The saturation field of the spin-(½, 1) Heisenberg ladder with staggered dimerization

Each cell n ∈ ℤ has spins aₙ and bₙ of lengths ½ and 1 (ħ = 1), and

H = H₀ − h Sᶻ_total, with H₀ = Σₙ [bₙ·aₙ₊₁ − 0.5 aₙ·bₙ₊₁ + 0.75 aₙ·bₙ].

Bracket h_sat, the least h at which the polarized state is a ground state.

Bounds are rounded outwards (lower ones down, upper ones up), but values after ≈ are rounded to the nearest.

The polarized state has ⟨H₀⟩ = 1/2 − 0.5 × 1/2 + 0.75 × 1/2 = 0.625 per cell. A magnon (one spin lowered by a step) of momentum k costs an eigenvalue of h + T, where the Hermitian matrix T has

T_aa = −1.25, T_bb = −0.625, T_ab = √2 (0.375 + 0.5 e^(−ik) − 0.25 e^(ik)).

With u = cos k, det(h + T) = h² − 1.875h + u² − 0.375u − 0.625. This is h(h − 1.875) at k = 0 and h² − 1.875h + 0.75 at k = π. Over all k, the largest root in h occurs at cos k = 3/16. Below it a magnon lowers the energy, so h_sat ≥ h₁ = (15 + √394)/16 ≈ 2.1780896.

For each spin let ν = s − Sᶻ and β = S⁺/√(2s). Then, summing the quadratic form over sites, H = const + β†(h + T)β + V, with

V = Σₙ [ν(bₙ)ν(aₙ₊₁) − 0.5 ν(aₙ)ν(bₙ₊₁) + 0.75 ν(aₙ)ν(bₙ) + (h − 0.625) ν(bₙ)(ν(bₙ) − 1)/2].

Magnons attract through ν(aₙ)ν(bₙ₊₁), so h₁ might not suffice.

From above, H is the sum of the translates of

K = b₁·a₂ − (1/2) a₁·b₂ + (3/8) (a₁·b₁ + a₂·b₂) − h[(1/2) (aᶻ₁ + aᶻ₂ + bᶻ₁ + bᶻ₂)],

whose polarized state lies below all its states with 1, 2, 3 and 4 magnons beyond h ≈ 3.6981, 2.104, 1.403 and 1.052 respectively (no larger number needs more than the highest of these), so h_sat ≤ 3.699. Adding to K the best terms that cancel between translates gives 2.17809.

So 2.17808 ≤ h_sat ≤ 2.17809, which is within 0.00001 of h₁. The upper bound comes from K with the best terms added, by a separate certificate that is not printed.

With coupling g on aₙ·bₙ, the cluster b₁…a₄ confirms each h₁ as h_sat to 0.00001:

g | h₁ | reached at
0.375 | (21 + √1282)/32 ≈ 1.7752 | cos k = 3/32
1.125 | (39 + 5√82)/32 ≈ 2.6337 | cos k = 9/32
1.5 | 3.125 | cos k = 3/8
2.25 | (33 + √1138)/16 ≈ 4.1709 | cos k = 9/16
3 | (21 + √445)/8 ≈ 5.2619 | cos k = 3/4